Lower bounds from spin-reflection positivity for a C₁₁H₁₁ radical with one hexagon in the Hubbard model

The molecule is C₁₁H₁₁, with the SMILES [CH2]C(=C)c1cccc(C=C)c1. Its 11 carbons, numbered in that order, have one π orbital each, and the 11 bonds are 1–2–3, 4–5–…–10, 2–4, 4–11 and 8–11. The Hamiltonian is H = −t Σ hᵢⱼ + U Σ nᵢ↑nᵢ↓, where hᵢⱼ = Σσ (c†ᵢσ cⱼσ + h.c.) hops along a bond. Here t = 1 and U = 1.5, so energies are in units of t.

E(M) is the lowest energy of this finite lattice model with 11 π electrons and Sᶻ = M, that is, with total spin at least M. We certify these energies and the spin gap.

Bounds are rounded outwards (lower ones down, upper ones up), unless marked ≈. Differences and percentages come from the printed numbers, and errors marked < are rounded up.

Atoms 1, 3, 4, 6, 8 and 10 form one sublattice, against five in the other, and we start from half the difference, M = 1/2. Exchange particles and holes for the down spins, with a sign on one sublattice. A state becomes a 462×462 matrix W, indexed by the occupations a of six up electrons and b of six down holes. H acts as L(W) = TW + WT + D∘W, where T is the spinless hopping, ∘ multiplies entries, and D(a, b) = 9 − 1.5a·b. The cross term is minus a Gram matrix.

Replacing a Hermitian W by |W| can't raise that term and changes no other, so some lowest state has W₀ ⪰ 0 (Lieb). If W ≻ 0 and L(W) ⪰ eW, then E(1/2) tr(W₀W) = tr(W₀L(W)) ≥ e tr(W₀W). This matrix form of Barta's bound needs only 462×462 factorizations for 213,444 amplitudes. The Hückel levels are ±2.259, ±1.750, ±1.305, ±0.841, ±0.652 and 0. W = 1 has L(W) = 2T, so the lowest six give e ≈ 2×(−6.807) = −13.614. The best determinant found gives −9.71949 and a converged Lanczos vector −10.13785. Errors below are measured from the latter, as shares of the correlation energy between the two, 0.41836.

The matrix exp(−βT) is a projected spin-density-wave state, and multiplying its entries by exp(−gD), a Gutzwiller factor, keeps it positive. With tr W² = 1 and δ = 10⁻⁷ added to the diagonal, the largest e and the Rayleigh quotient bracket E(1/2) (a dash is below −100):

β | g = 0 | g = 0.05 | g = 0.1 | g = 0.2 | g = 0.3
0.3 | [−11.6, −5.7] | [−11.7, −5.4] | [−11.8, −5.1] | [−12.0, −4.6] | [−12.2, −4.0]
0.5 | [−10.89, −7.7] | [−11.00, −7.5] | [−11.10, −7.2] | [−11.4, −6.7] | [−11.6, −6.0]
0.7 | [−13.3, −8.8] | [−10.61, −8.6] | [−10.70, −8.5] | [−10.92, −8.0] | [−11.13, −7.4]
1.5 | [–, −9.68] | [−39, −9.79] | [−17.5, −9.85] | [−10.35, −9.80] | [−10.54, −9.55]
3 | [–, −9.69] | [−58, −9.87] | [−29, −9.99] | [−23, −10.077] | [−21, −9.94]
10 | [–, −9.67] | [–, −9.86] | [–, −9.98] | [–, −10.083] | [–, −9.96]

The best lower bound here, at β = 1.5 and g = 0.2, errs by 51%, and the best upper bound, at β = 10 and g = 0.2, by 13%. The latter state's own lower bound is worse than that of W = 1. Lanczos vectors grown from W = 1 needn't be positive, so δ is tuned for their lower bounds.

steps | least eigenvalue of W | δ | E(1/2) ≥ | error | E(1/2) ≤ | error
4 | −0.04 | 0.1 | −11.56 | 340% | −7.908 | 533%
8 | −0.02 | 0.1 | −10.55 | 99% | −9.846 | 70%
12 | −0.02 | 0.1 | −11.43 | 309% | −10.111 | 6.4%
16 | −0.004 | 0.1 | −11.92 | 426% | −10.13696 | 0.21%
24 | −10⁻⁵ | 10⁻⁴ | −10.26 | 29% | −10.13785 | <0.003%

After 74 Lanczos steps, W's eigenvalues begin 0.949, 0.170, 0.136, 0.133 and 0.091, and 10 of the 462 are below 10⁻⁷. With δ = 10⁻⁹ it proves −10.13787 ≤ E(1/2) ≤ −10.13785, in 2.2 s. Other sectors go the same way.

M | size of W | free electrons | E(M) ≥ | E(M) ≤ | E(M) − E(M − 1)
1/2 | 462 | −13.614 | −10.1379 | −10.1378 | –
3/2 | 330 | −12.310 | −9.1254 | −9.1253 | [1.0124, 1.0126]
5/2 | 165 | −10.628 | −7.8775 | −7.8774 | [1.2478, 1.2480]
7/2 | 55 | −8.018 | −5.9652 | −5.9651 | [1.9122, 1.9124]
9/2 | 11 | −4.518 | −3.3214 | −3.3213 | [2.6437, 2.6439]
11/2 | 1 | 0.000 | 0.0000 | 0.0000 | [3.3213, 3.3214]

So the ground state is a doublet, and the lowest state of higher spin is 1.0124 to 1.0126 above it, against 1.304 for free electrons.